Weighted clusters for the transverse-field Ising ferromagnet on a bond-depleted body-centred cubic lattice, J = (−1, −1, −1, −0.4), h = 5

Spins 1/2 with Pauli matrices X, Y, Z sit on an infinite body-centred cubic lattice with 1/5 of its bonds removed. Its 3D cell has five sites (A, B1 to B4), and B3(1,0,0) is B3 shifted by (1,0,0) cells. Each cell's 16 bonds form four symmetry classes:
class 1, J₁ = −1: A–B1, A–B2, A–B3(1,0,0), A–B4(0,1,0) (making four-arm stars)
class 2, J₂ = −1: B1–B3(0,0,−1), B1–B3(1,0,−1), B2–B4, B2–B4(1,0,0) (making chains)
class 3, J₃ = −1: A–B1(−1,0,0), A–B2(1,0,0), A–B3, A–B4(1,1,0) (making four-arm stars)
class 4, J₄ = −0.4: B1–B2(0,1,0), B1–B4(0,1,−1), B2–B3(0,0,−1), B3–B4 (making squares)
H = Σ J ZᵢZⱼ − h Σ Xᵢ counts each bond once, with h = 5. Bound the ground-state energy per site, e.

Bounds are rounded outwards (lower ones down, upper ones up). Gaps and percentages come from the printed numbers.

Let z₁, z₂, z₃, z₄ be the means of ⟨ZZ⟩ over each class and x(A), x(B) those of ⟨X⟩ over each letter's sites. Then e = −0.8 z₁ − 0.8 z₂ − 0.8 z₃ − 0.32 z₄ − x(A) − 4x(B). A site's X term anticommutes with its half of its bonds, of norm 4 at an A site and 2.4 at a B site. Their squares add, so e ≥ −(1/5)√(5² + 4²) − (4/5)√(5² + 2.4²) ≥ −5.7176.

Any state bounds e from above. These repeat a unit along the given cell vectors, perhaps with commuting or disjoint gates on top, so that interval arithmetic can evaluate them on the infinite lattice.
optimized unit | repeated by | e ≤
five unentangled spins | (1,0,0) (0,1,0) (0,0,1) | −5.0325
five spins with 16 commuting gates exp(−iθSᶻSᶻ), one a bond, in local axes | (1,0,0) (0,1,0) (0,0,1) | −5.1221
one 15-site cluster | (2,0,1) (1,1,0) (1,0,−1) | −5.0906
one 10-site cluster joined by one 4-site and two 3-site gates | (2,0,0) (1,0,1) (0,1,0) | −5.1183

For Anderson's cluster bound, spread one cell's total couplings, −4 for z₁, −4 for z₂, −4 for z₃, −1.6 for z₄, −5 for x(A) and −20 for x(B), over the matching terms in a cluster, to make an operator W. Averaged over its symmetry copies, ⟨W⟩ = 5e in the ground state, so e ≥ λ/5 for its lowest eigenvalue λ. The weights can be tuned, and other terms added with weights that cancel over equivalent places, since neither changes that average. These are four of 34 clusters tried with tuned weights, each the best trade-off of bound and simplicity in its size range, except IV, picked as a weaker contrast:
I, B1 with four of its six neighbours and one further site: B1, A, A(1,0,0), B2(0,1,0), B3(1,0,−1), B2(1,0,0)
II, B1 with its six neighbours and one further site: B1, A, A(1,0,0), B2(0,1,0), B3(0,0,−1), B3(1,0,−1), B4(0,1,−1), B2(1,0,0)
III, B1 with its six neighbours and four further sites: B1, A, A(1,0,0), B2(0,1,0), B3(0,0,−1), B3(1,0,−1), B4(0,1,−1), A(0,0,−1), B2(1,0,0), B4(1,1,0), B1(−1,0,0)
IV, A with four of its eight neighbours and six further sites: A, B1, B2, B3(1,0,0), B4(0,1,0), A(1,0,0), A(−1,0,0), B1(0,0,1), B2(0,1,0), B3(0,0,−1), B4(1,0,0)

The table has certified lower bounds on e, with the number of free weights in brackets. The gap is from a row's best bound to the best trial state's energy, relative to that energy's magnitude, 5.1221.
cluster | sites | bonds by class | equal weights | tuned weights | added pair terms | added three-site terms | gap | seconds
I | 6 | 2+1+2+2 | −5.4425 | −5.2926 (7) | −5.2926 (19) | −5.2926 (47) | 3.3% | 0.2
II | 8 | 2+2+2+3 | −5.4909 | −5.2439 (11) | −5.2410 (33) | −5.2410 (68) | 2.3% | 2
III | 11 | 5+4+5+3 | −5.2955 | −5.2179 (22) | −5.2094 (87) | not run | 1.7% | 20
IV | 11 | 4+4+4+4 | −5.3280 | −5.2563 (2) | none free | none free | 2.6% | 0.7
On III, tuned weights close 45% of the gap from −5.2955 and added pair terms 4.9%. The 8 sites of II beat the 11 of IV by 0.0153.

Number the sites of II from 1 to 8. Each row's terms share its weight evenly.
for | terms | equal weight | mean in a ground state of that W | tuned weight
z₁ | 1–2 | −2 | 0.500 | −3.5
z₁ | 3–8 | −2 | 0.472 | −0.5
z₂ | 1–5 | −2 | 0.355 | −2
z₂ | 1–6 | −2 | 0.392 | −2
z₃ | 1–3 | −2 | 0.500 | −3.5
z₃ | 2–8 | −2 | 0.472 | −0.5
z₄ | 1–4 | −8/15 | 0.105 | −0.8
z₄ | 1–7 | −8/15 | 0.105 | −0.8
z₄ | 6–8 | −8/15 | 0.270 | 0
x(A) | 2 | −2.5 | 0.794 | −2.5
x(A) | 3 | −2.5 | 0.794 | −2.5
x(B) | 1 | −10/3 | 0.721 | −17.2
x(B) | 4 | −10/3 | 0.994 | −0.2
x(B) | 5 | −10/3 | 0.929 | −1
x(B) | 6 | −10/3 | 0.906 | −0.9
x(B) | 7 | −10/3 | 0.994 | −0.2
x(B) | 8 | −10/3 | 0.811 | −0.5
Equal weights let x(B) be 0.721 on site 1 but 0.994 on the equivalent site 7. Tuning gives these two terms the weights −17 and −0.20, and both means become 0.924 in a mixture of the tuned W's lowest states. With these rounded weights, interval Cholesky factorization proves W ≥ −26.2227, so e ≥ −5.2446. The table's −5.2439 comes from a separate certificate, with the weights tuned to seven decimals.

That optimum still tells apart operators that the lattice makes equivalent. Added terms equalize the set below, the best of up to four tried, using one of the 22 further free weights.
added terms | mean beforehand | weight
Y₁Y₈ | −0.008 | 0.13
Y₅Y₇ | −0.095 | −0.13
The 17 earlier weights are now −3.52, −0.48, −1.98, −2.02, −3.52, −0.48, −0.8, −0.87, 0.07, −2.5, −2.5, −17.11, −0.27, −0.89, −0.99, −0.19, −0.55. With this rounding, W ≥ −26.2134, so e ≥ −5.2427, a gain of 0.0019. The table's −5.2410 comes from a separate certificate, with all 33 free weights tuned to seven decimals.

The best lower bound is the table's entry for III with added pair terms, whose certificate isn't printed. So −5.2094 ≤ e ≤ −5.1221, which is 0.0896 to 0.1769 below the unentangled state's −5.0325. Quantum Monte Carlo on 1440 sites at temperature 1/10 gives an uncertified −5.1360 ± 0.0013, 84% of the way from the lower bound to the upper.
uncertified mean | optimum of cluster III | best trial state | difference × coefficient in e
z₁ | 0.2358 | 0.0998 | 0.1088
z₂ | 0.1862 | 0.1003 | 0.0687
z₃ | 0.2210 | 0.0998 | 0.0970
z₄ | 0.1456 | 0.0438 | 0.0326
x(A) | 0.9100 | 0.9590 | −0.0490
x(B) | 0.9346 | 0.9773 | −0.1708
The last column adds up to 0.0873, which is cluster III's gap.

Retuning cluster III, without added terms, at other values of h gives these bounds, beside some of its uncertified means:
h | e ≥ | x(A) | x(B)
2 | −3.1056 | 0.28 | 0.42
3 | −3.6003 | 0.50 | 0.64
4 | −4.3288 | 0.78 | 0.85
6 | −6.1648 | 0.95 | 0.96
7 | −7.1335 | 0.97 | 0.98
9 | −9.0978 | 0.99 | 0.99
Used as a trial state at another h, the original ground state has energy e + (−0.2 x(A) − 0.8 x(B))(h − 5), which can't be below that row's bound. Since e ≤ −5.1221, h = 9 gives 0.2 x(A) + 0.8 x(B) ≤ (−9.0978 + 5.1221)/(−4) ≤ 0.994 and h = 4 gives 0.2 x(A) + 0.8 x(B) ≥ (−4.3288 + 5.1221)/1 ≥ 0.793.